Li²⁺ in a spherical cavity with a Robin wall: local-energy bounds

In atomic units, H = −½∇² − 3/r acts in the 3D continuum region r < 1, with ∂ψ/∂r = 0.25ψ at r = 1. Bound E, the lowest level with ℓ = 3, from both sides. Levels are counted within that sector.

Bounds are rounded outwards (lower ones down, upper ones up). Gaps come from the printed numbers.

Put r = x and write the radial function as r³ f(x). On 0 < x < 1,
  Hf = [−x f″ − 8f′ − 6f]/(2x).
The boundary condition is f′(1) = −(11/4)f(1). If f > 0 inside, E lies between the extremes of the local energy e = Hf/f (Barta). For e to stay finite, f needs f′(0) = −(3/4)f(0) (the cusp).

For f = a₀ + a₁x + a₂x² that means 3a₀ + 4a₁ = 0 and 11a₀ + 15a₁ + 19a₂ = 0, so f = 76 − 57x + x². Then e = (162 − 3x)/(76 − 57x + x²), which is least at x = 0 and greatest at x = 1, so 81/38 ≤ E ≤ 7.95.

Degree 4 allows:
  f = 20 − 15x − 9x² + 10x³ − 2x⁴,
  f′ = −15 − 18x + 30x² − 8x³,
  f″ = −18 + 60x − 24x²,
  2x·Hf = 252x − 246x² + 28x³ + 12x⁴,
  e = (126 − 123x + 14x² + 6x³)/(20 − 15x − 9x² + 10x³ − 2x⁴).
Expand both polynomials in x^j(1 − x)^(4 − j):
j | numerator | denominator | ratio
0 | 126 | 20 | 6.300
1 | 381 | 65 | 5.862
2 | 401 | 66 | 6.076
3 | 169 | 27 | 6.259
4 | 23 | 4 | 5.750
The denominators are positive, so f has no other zero and e is a weighted mean of the ratios. Rows 4 and 0 prove 5.750 ≤ E ≤ 6.300.

Degree 7 does better:
  f = 336 − 252x − 139x² + 128x³ + 22x⁴ − 32x⁵ + 4x⁶ + x⁷,
  f′ = −252 − 278x + 384x² + 88x³ − 160x⁴ + 24x⁵ + 7x⁶,
  f″ = −278 + 768x + 264x² − 640x³ + 120x⁴ + 42x⁵,
  2x·Hf = 4014x − 3006x² − 1736x³ + 1788x⁴ − 120x⁵ − 122x⁶ − 6x⁷,
  e = (2007 − 1503x − 868x² + 894x³ − 60x⁴ − 61x⁵ − 3x⁶)/(336 − 252x − 139x² + 128x³ + 22x⁴ − 32x⁵ + 4x⁶ + x⁷).
Expand both polynomials in x^j(1 − x)^(7 − j):
j | numerator | denominator | ratio
0 | 2007 | 336 | 5.97321
1 | 12546 | 2100 | 5.97429
2 | 32261 | 5405 | 5.96873
3 | 44254 | 7413 | 5.96978
4 | 35021 | 5864 | 5.97220
5 | 16045 | 2688 | 5.96912
6 | 3962 | 663 | 5.97587
7 | 406 | 68 | 5.97059
Rows 2 and 6 prove 5.96873 ≤ E ≤ 5.97587. Subdivision sharpens that to 5.97058 ≤ E ≤ 5.97334, with e least at x = 1.

The next level in the sector is Δ ≈ 25.4 higher. Polynomials fitted to flatten e about a numerical solution's energy, checked exactly, give:
degree | lower | upper | gap/Δ | seconds
4 | 5.87 | 6.08 | 0.0083 | 0.008
6 | 5.9711 | 5.9727 | 6.3e-5 | 0.01
8 | 5.9718833 | 5.9718895 | 2.4e-7 | 0.01

At E ≈ 5.972 the eigenfunction's series begins 1 − 0.75x − 0.414x² + 0.381x³ + 0.0603x⁴ − 0.0819x⁵, and f/336 begins 1 − 0.75x − 0.414x² + 0.381x³ + 0.0655x⁴ − 0.0952x⁵. The printed f of degree 7 has ⟨r⟩ ≈ 0.8521, against 0.8521 for the eigenfunction (both uncertified). Its bounds are 1.1e-4 Δ apart, while its mean energy agrees with E to 1e-8 Δ.

Local-energy bounds on the lowest level at four values of ℓ:
ℓ | lower | upper
0 | −5.675 | −5.674
1 | −2.297 | −2.296
2 | 1.306 | 1.307
3 | 5.971 | 5.972
So E lies above the lowest levels of ℓ = 0, 1 and 2.